Boundary terms in a cluster bound for the Kondo lattice model on the diamond chain at n = 1

Spin-½ electrons move on an infinite one-dimensional lattice with sites A, B and C in each cell. Each site i also has a localized spin ½, labelled i′. Each cell's bonds, with the far end's cell offset in brackets, are A–B, A–C, B–A(1), C–A(1). Coordination numbers are 4 for A, and 2 for B and C.

  H = −Σ_bonds t T_ij + Σ_sites J_K S_i·S_i′,

with T_ij = Σ_σ (c†_iσ c_jσ + h.c.) and S_i the spin at i. Here t = 1 and J_K = 2. There is n = 1 electron per site, and e is the ground-state energy per site.

Take the cluster A0 B0 A1 B1, with sites numbered 1 to 4 in that order. Sites are named by position, so B1 is site B of cell 1. Which equalities between the means of equivalent operators raise its lower bound on e most, starting from equal weights?

Bounds are rounded outwards (lower ones down, upper ones up). Gaps and percentages come from the printed numbers.

Averaging a ground state over the lattice's symmetries keeps its energy and gives equivalent terms equal means. The equivalent sites are B ~ C. So if a cluster operator h has the same total coefficient, for each type of term, as one cell of H, then 3e = ⟨h⟩, which is at least the lowest level λ of h over all sectors of particle number and Sᶻ. Particle–hole symmetry makes a chemical potential unnecessary. A cluster's means refer to the lowest state of h, or to a mixture if there are several. The cluster has the bonds 12 23 34. Equal weights give
  h = −(4/3)(T_12 + T_23 + T_34) + (S_1·S_1′ + S_3·S_3′) + 2(S_2·S_2′ + S_4·S_4′),
and e ≥ −2.3372. The largest sector has 346 states. Some of the means that should agree are (uncertified)
  S_1·S_1′ −0.445, S_3·S_3′ −0.335;
  S_2·S_2′ −0.325, S_4·S_4′ −0.474;
  T_12 1.296, T_23 0.930, T_34 1.249.

Upper bounds come from trial states. Uncorrelated sites, filled at random so as to minimize just the on-site terms, have energy −1.5. A Fermi sea among frozen local spins (hardly any net spin) gives e ≤ −1.4347. Matrix-product states of bond dimension 16, 40 and 100 give e ≤ −1.9147, −1.9332 and −1.9355. A gap is the distance from a lower bound to −1.9355, relative to the energy −1.5 + 1.9355 = 0.4355 gained over the uncorrelated sites.

If operators F and G are equivalent in the lattice, a multiple of F − G may be added to h, and the best one forces ⟨F⟩ = ⟨G⟩. We write q_i = n_i − 1, Y_ij = Σ_σ (c†_iσ c_jσ + h.c.)(n_i,−σ − n_j,−σ)² and S_ij = ½ c†_i σ c_j + h.c. (σ being the Pauli matrices). For the five types of operator whose means disagree most, among simple ones on up to three orbitals, imposing just the most violated relation gives
  Y_12 − Y_23, with mean 0.486: e ≥ −2.3237;
  T_12 − T_23, with mean 0.366: e ≥ −2.3274;
  q_2² T_34 − q_4² T_23, with mean 0.241: e ≥ −2.3022;
  q_3² T_12 − q_1² T_23, with mean 0.228: e ≥ −2.3082;
  S_2′·S_3′ − S_1′·S_2′, with mean 0.164: e ≥ −2.3347.
Each step below makes such trials and keeps the best, reoptimizing all coefficients. An arrow is a translation, and ~ another symmetry.
step | F | G | their sites | ⟨F⟩, ⟨G⟩ before | both after | lower bound | its rise as a share of the starting gap
1 | q_2² T_34 | q_4² T_23 | B0 A1 B1 ~ B1 B0 A1 | 0.428, 0.187 | 0.308 | −2.3022 | 8.7%
2 | S_3·S_3′ | S_1·S_1′ | A1 → A0 | −0.320, −0.497 | −0.389 | −2.2875 | 3.7%
3 | Y_12 | Y_23 | A0 B0 ~ B0 A1 | 1.155, 0.635 | 0.954 | −2.2504 | 9.2%
4 | S_2·S_2′ | S_4·S_4′ | B0 → B1 | −0.290, −0.548 | −0.436 | −2.2148 | 8.9%
5 | T_34 | T_23 | A1 B1 ~ B0 A1 | 1.224, 0.947 | 1.084 | −2.1922 | 5.6%
6 | S_1′·S_3 | S_1·S_3′ | A0 A1 ~ A0 A1 | −0.083, −0.163 | −0.093 | −2.1886 | 0.9%
7 | S_2·S_4′ | S_2′·S_4 | B0 B1 ~ B0 B1 | −0.052, −0.079 | −0.056 | −2.1878 | 0.2%
8 | S_1′·S_13 | S_3′·S_13 | A0 A1 ~ A1 A0 | 0.012, −0.005 | 0.003 | −2.1877 | 0.02%
9 | q_3² S_3′·S_4 | q_1² S_1′·S_2 | A1 B1 → A0 B0 | 0.012, 0.008 | 0.010 | −2.1875 | 0.05%

At step 4 the largest mismatch, 0.289 between T_23 and T_34, would have gained 0.0083, against 0.0356 for the one kept. Steps 1, 3, 6, 7, 8 and 9 bring in operators that h did not contain. Rounded to three decimals, the final certificate adds to h
  0.001(q_2² T_34 − q_4² T_23) + 0.95(S_3·S_3′ − S_1·S_1′) + 0.076(Y_12 − Y_23) + 1.737(S_2·S_2′ − S_4·S_4′) + 0.577(T_34 − T_23) + 0.208(S_1′·S_3 − S_1·S_3′) + 0.09(S_2·S_4′ − S_2′·S_4) + 0.01(S_1′·S_13 − S_3′·S_13) + 0.327(q_3² S_3′·S_4 − q_1² S_1′·S_2).
With 0, 1, 2, … electrons the lowest levels are about 0.00, −4.21, −6.13, −6.42, −6.562, −6.42, −6.13, −4.21, 0.00. The proved minimum gives e ≥ −6.5624/3 ≥ −2.1875.

Optimizing the weights of H's terms imposes 4 relations and gives −2.1932. Whole families (on any orbitals, primed or not), with P_ij = c†_i↑ c†_i↓ c_j↓ c_j↑ + h.c. and X_ij = Σ_σ (c†_iσ c_jσ + h.c.)(n_i,−σ − ½), add to that:
family | more relations | lower bound | share of that gap closed
+ q_k² S_i·S_j | 28 | −2.1874 | 2.3%
+ S_i·S_j | 10 | −2.1874 | 2.3%
+ Y_ij | 2 | −2.1909 | 0.9%
+ q_i² | 2 | −2.1910 | 0.9%
+ q_k² T_ij | 2 | −2.1921 | 0.4%
+ S_k·S_ij | 2 | −2.1930 | 0.1%
+ the families on up to two orbitals together | 22 | −2.1874 | 2.3%
+ the families on up to three orbitals together | 54 | −2.1873 | 2.3%
The single families' largest mismatches at the optimized weights are q_4² S_2·S_4′ −0.018 against q_2² S_2′·S_4 −0.068; S_2·S_4′ −0.057 against S_2′·S_4 −0.147; Y_34 0.911 against Y_23 0.864; q_2² 0.332 against q_4² 0.280; q_2² T_34 0.351 against q_4² T_23 0.301; S_2′·S_24 0.058 against S_4′·S_24 0.030.
The families q_i² q_j², q_i q_j, P_ij and X_ij, with eight relations in all, gain next to nothing alone and have no row. The last row took 2 s from a warm start, and the nine chosen relations reach 99.9% of its gain over their starting point.

The gap 0.2518 of the best bound splits among the terms of H by the difference of their uncertified means:
term | coefficient per site | mean in the bound | in the best trial state | part of the gap
S_i·S_i′ on A | 2/3 | −0.37260 | −0.47402 | −0.068
S_i·S_i′ on B and C | 4/3 | −0.38531 | −0.60296 | −0.290
T_ij | −4/3 | 1.06882 | 0.61167 | 0.610

Result: −2.1873 ≤ e ≤ −1.9355, a gap of 58%. The lower bound comes from adding the families on up to three orbitals together, by a separate certificate that is not shown.